Ground-state bootstrap of a chain of double wells

On the whole of ℝ³, with ħ = 1, H = ½(p_x² + p_y² + p_z²) + V and
  V = −0.5(x² + y² + z²) + 0.25(x⁴ + y⁴ + z⁴) + 0.1[(x − y)⁴ + (y − z)⁴].
Bound the ground energy E₀ on both sides.

Bounds, including derived ones, are rounded outwards (lower ones down, upper ones up). Widths and growth factors come from the printed numbers, and keep two significant digits.

Expanded, V = 0.35x⁴ − 0.4x³y + 0.6x²y² − 0.4xy³ + 0.45y⁴ − 0.4y³z + 0.6y²z² − 0.4yz³ + 0.35z⁴ − 0.5x² − 0.5y² − 0.5z². The ground state is invariant under (x, y, z) → (−x, −y, −z) and (x, z) → (z, x). The partial derivatives of V are
  V_x = 1.4x³ − 1.2x²y + 1.2xy² − 0.4y³ − x
  V_y = −0.4x³ + 1.2x²y − 1.2xy² + 1.8y³ − 1.2y²z + 1.2yz² − 0.4z³ − y
  V_z = −0.4y³ + 1.2y²z − 1.2yz² + 1.4z³ − z
Stationarity, ⟨[H, O]⟩ = 0, gives
  O = xp_x: ⟨p_x²⟩ = 1.4⟨x⁴⟩ − 1.2⟨x³y⟩ + 1.2⟨x²y²⟩ − 0.4⟨xy³⟩ − ⟨x²⟩
  O = yp_y: ⟨p_y²⟩ = −0.4⟨x³y⟩ + 1.2⟨x²y²⟩ − 1.2⟨xy³⟩ + 1.8⟨y⁴⟩ − 1.2⟨y³z⟩ + 1.2⟨y²z²⟩ − 0.4⟨yz³⟩ − ⟨y²⟩
  O = xp_y − yp_x: −0.4⟨x⁴⟩ − 0.2⟨x³y⟩ + 0.6⟨xy³⟩ − 1.2⟨xy²z⟩ + 1.2⟨xyz²⟩ − 0.4⟨xz³⟩ + 0.4⟨y⁴⟩ = 0
  O = yp_z − zp_y: 0.4⟨x³z⟩ − 1.2⟨x²yz⟩ + 1.2⟨xy²z⟩ − 0.4⟨y⁴⟩ − 0.6⟨y³z⟩ + 0.2⟨yz³⟩ + 0.4⟨z⁴⟩ = 0
So E₀ = ⟨ε⟩, with ε = 1.05x⁴ − 1.2x³y + 1.8x²y² − 1.2xy³ + 1.35y⁴ − 1.2y³z + 1.8y²z² − 1.2yz³ + 1.05z⁴ − x² − y² − z².

Every state has ⟨O†O⟩ ≥ 0, and the ground state also has ⟨O†[H, O]⟩ ≥ 0, as O cannot lower its energy. For O = ∂_x + W, with a polynomial W, these are ⟨P⟩ ≥ 0 and ⟨N⟩ ≥ 0, where
  P = xV_x + W² − W_x, N = ½V_xx − 2WV_x + 0.5|∇W|², and likewise in the other variables.

From below:
  O = ∂_x + 0.7x − 0.3y − 0.1z: P₁ = 1.4x⁴ − 1.2x³y + 1.2x²y² − 0.4xy³ − 0.51x² − 0.42xy − 0.14xz + 0.09y² + 0.06yz + 0.01z² − 0.7
  O = ∂_y − 0.3x + 1.1y − 0.3z: P₂ = −0.4x³y + 1.2x²y² − 1.2xy³ + 1.8y⁴ − 1.2y³z + 1.2y²z² − 0.4yz³ + 0.09x² − 0.66xy + 0.18xz + 0.21y² − 0.66yz + 0.09z² − 1.1
  O = ∂_z − 0.1x − 0.3y + 0.7z: P₃ = −0.4y³z + 1.2y²z² − 1.2yz³ + 1.4z⁴ + 0.01x² + 0.06xy − 0.14xz + 0.09y² − 0.42yz − 0.51z² − 0.7
  ε − 0.5P₁ − 0.5P₂ − 0.5P₃ = 0.35x⁴ − 0.4x³y + 0.6x²y² − 0.4xy³ + 0.45y⁴ − 0.4y³z + 0.6y²z² − 0.4yz³ + 0.35z⁴ − 0.795x² + 0.51xy + 0.05xz − 1.195y² + 0.51yz − 0.795z² + 1.25
This equals 0.2 + vᵀGv, where the positive pivots of G's Gaussian elimination show that it is a sum of squares:
  v = (z², yz, y², xz, xy, x², 1), G = [0.35, −0.2, 0.21, 0, 0.005, −0.02, −0.3975; −0.2, 0.18, −0.2, −0.005, 0.025, 0.005, 0.255; 0.21, −0.2, 0.45, −0.025, −0.2, 0.21, −0.5975; 0, −0.005, −0.025, 0.04, −0.005, 0, 0.025; 0.005, 0.025, −0.2, −0.005, 0.18, −0.2, 0.255; −0.02, 0.005, 0.21, 0, −0.2, 0.35, −0.3975; −0.3975, 0.255, −0.5975, 0.025, 0.255, −0.3975, 1.05], pivots ≈ 0.35, 0.066, 0.23, 0.035, 0.023, 0.11, 0.019
Hence E₀ ≥ 0.2.

From above:
  O = ∂_x + 1.85x − 0.086y − 0.175z: N₄ = −5.18x⁴ + 4.6808x³y + 0.49x³z − 4.6464x²y² − 0.42x²yz + 1.6864xy³ + 0.42xy²z − 0.0688y⁴ − 0.14y³z + 5.8x² − 1.372xy − 0.35xz + 0.6y² + 1.2302605
  O = ∂_y − 0.086x + 1.94y − 0.086z: N₅ = −0.0688x⁴ + 1.7584x³y − 0.0688x³z − 4.8624x²y² + 0.2064x²yz + 4.9656xy³ − 0.4128xy²z + 0.2064xyz² − 0.0688xz³ − 6.984y⁴ + 4.9656y³z − 4.8624y²z² + 1.7584yz³ − 0.0688z⁴ + 0.6x² − 1.372xy + 6.58y² − 1.372yz + 0.6z² + 1.389196
  O = ∂_z − 0.175x − 0.086y + 1.85z: N₆ = −0.14xy³ + 0.42xy²z − 0.42xyz² + 0.49xz³ − 0.0688y⁴ + 1.6864y³z − 4.6464y²z² + 4.6808yz³ − 5.18z⁴ − 0.35xz + 0.6y² − 1.372yz + 5.8z² + 1.2302605
  −ε − 0.25N₄ − 0.24N₅ − 0.25N₆ = 0.261512x⁴ − 0.392216x³y − 0.105988x³z + 0.528576x²y² + 0.055464x²yz − 0.378344xy³ − 0.110928xy²z + 0.055464xyz² − 0.105988xz³ + 0.36056y⁴ − 0.378344y³z + 0.528576y²z² − 0.392216yz³ + 0.261512z⁴ − 0.594x² + 0.67228xy + 0.175xz − 0.8792y² + 0.67228yz − 0.594z² − 0.94853729
This equals −1.88 + vᵀGv:
  v = (z², yz, y², xz, xy, x², 1), G = [0.261512, −0.196108, 0.12, −0.052994, −0.011, −0.032, −0.297; −0.196108, 0.288576, −0.189172, 0.038732, −0.016, −0.011, 0.33614; 0.12, −0.189172, 0.36056, −0.039464, −0.189172, 0.12, −0.4396; −0.052994, 0.038732, −0.039464, 0.064, 0.038732, −0.052994, 0.0875; −0.011, −0.016, −0.189172, 0.038732, 0.288576, −0.196108, 0.33614; −0.032, −0.011, 0.12, −0.052994, −0.196108, 0.261512, −0.297; −0.297, 0.33614, −0.4396, 0.0875, 0.33614, −0.297, 0.93146271], pivots ≈ 0.26, 0.14, 0.24, 0.052, 0.10, 0.072, 0.021
Hence E₀ ≤ 1.88.

Give weight 1 to x, y and z and weight 2 to each momentum. Both conditions, for all O up to a total weight, and stationarity, for products of two such O, form a semidefinite program in the moments. Its least and greatest ⟨H⟩ bound E₀, and its duals are checked exactly. The width between the bounds is relative to the zero-point energy, E₀ − min V ≈ 1.64.

constraints | free moments | lower | upper | width | seconds
⟨V⟩ with position moments only | 13 | −0.7501 | none | — | 0.03
weight 2, without ⟨O†[H, O]⟩ ≥ 0 | 12 | 0.28 | none | — | 0.04
weight 2 (13 operators) | 12 | 0.28 | 1.47 | 0.73 | 0.07
weight 3 (32 operators) | 32 | 0.875 | 1.021 | 0.089 | 0.2
weight 4 (71 operators) | 65 | 0.88595 | 0.8903 | 0.0027 | 1
weight 5 (140 operators) | 129 | 0.88606645 | 0.886084 | 1.1×10⁻⁵ | 7
weight 6 (259 operators) | 225 | 0.88606722 | 0.88606739 | 1.0×10⁻⁷ | 84

Trial states give E₀ ≤ 1.03 (Hartree product) and E₀ ≤ 0.88606725 (24 oscillator states a variable). The bootstrap's upper bound passes the first at weight 3.

With constraints left out at weight 4, each bound's distance from the opposite end of the best interval, [0.88606722, 0.88606725], grows by the factor in brackets:

restriction | lower | upper
momenta appear in no product | 0.863 (×200) | 1.43 (×130)
no product of two momenta | 0.88524 (×7.1) | 0.8921 (×1.4)
no O above weight 2 mixes variables | 0.842 (×380) | 0.986 (×24)
⟨O†[H, O]⟩ ≥ 0 only to weight 3, stationarity kept | 0.875 (×94) | 1.03 (×34)
⟨O†O⟩ only to weight 3 | 0.8781 (×68) | 0.944 (×14)

The same constraints bound other means. The further columns are uncertified.

mean of | certified at weight 4 | a loose optimum at weight 2, without ⟨O†[H, O]⟩ ≥ 0 | Hartree product state
x² | [0.5584, 0.5646] | 0.93 | 0.47
y² | [0.4951, 0.5014] | 0.70 | 0.36
xy | [0.1764, 0.1830] | 0.37 | 0 within 10⁻⁴
xz | [0.0901, 0.0980] | 0.30 | 0 within 10⁻⁴
x⁴ | [0.8031, 0.8123] | 0.88 | 0.58
p_x² | [0.5351, 0.5382] | 0.35 | 0.55

The covariance of x and y is in [0.1764, 0.1830], so they are correlated. O = x + 0.98y + z − 0.05x³ − 0.06x²y − 0.02x²z − 0.02xz² − 0.06yz² − 0.05z³ has zero mean, ⟨O[H, O]⟩ ≤ 1.2167 and ⟨O²⟩ ≥ 2.0544, so E₁ − E₀ ≤ 0.593 (diagonalization gives 0.578). The harmonic approximation min V + ½Σω, with min V ≈ −0.75 and ω ≈ 1.41, 1.41, 1.41, gives 1.365, which is provably too high.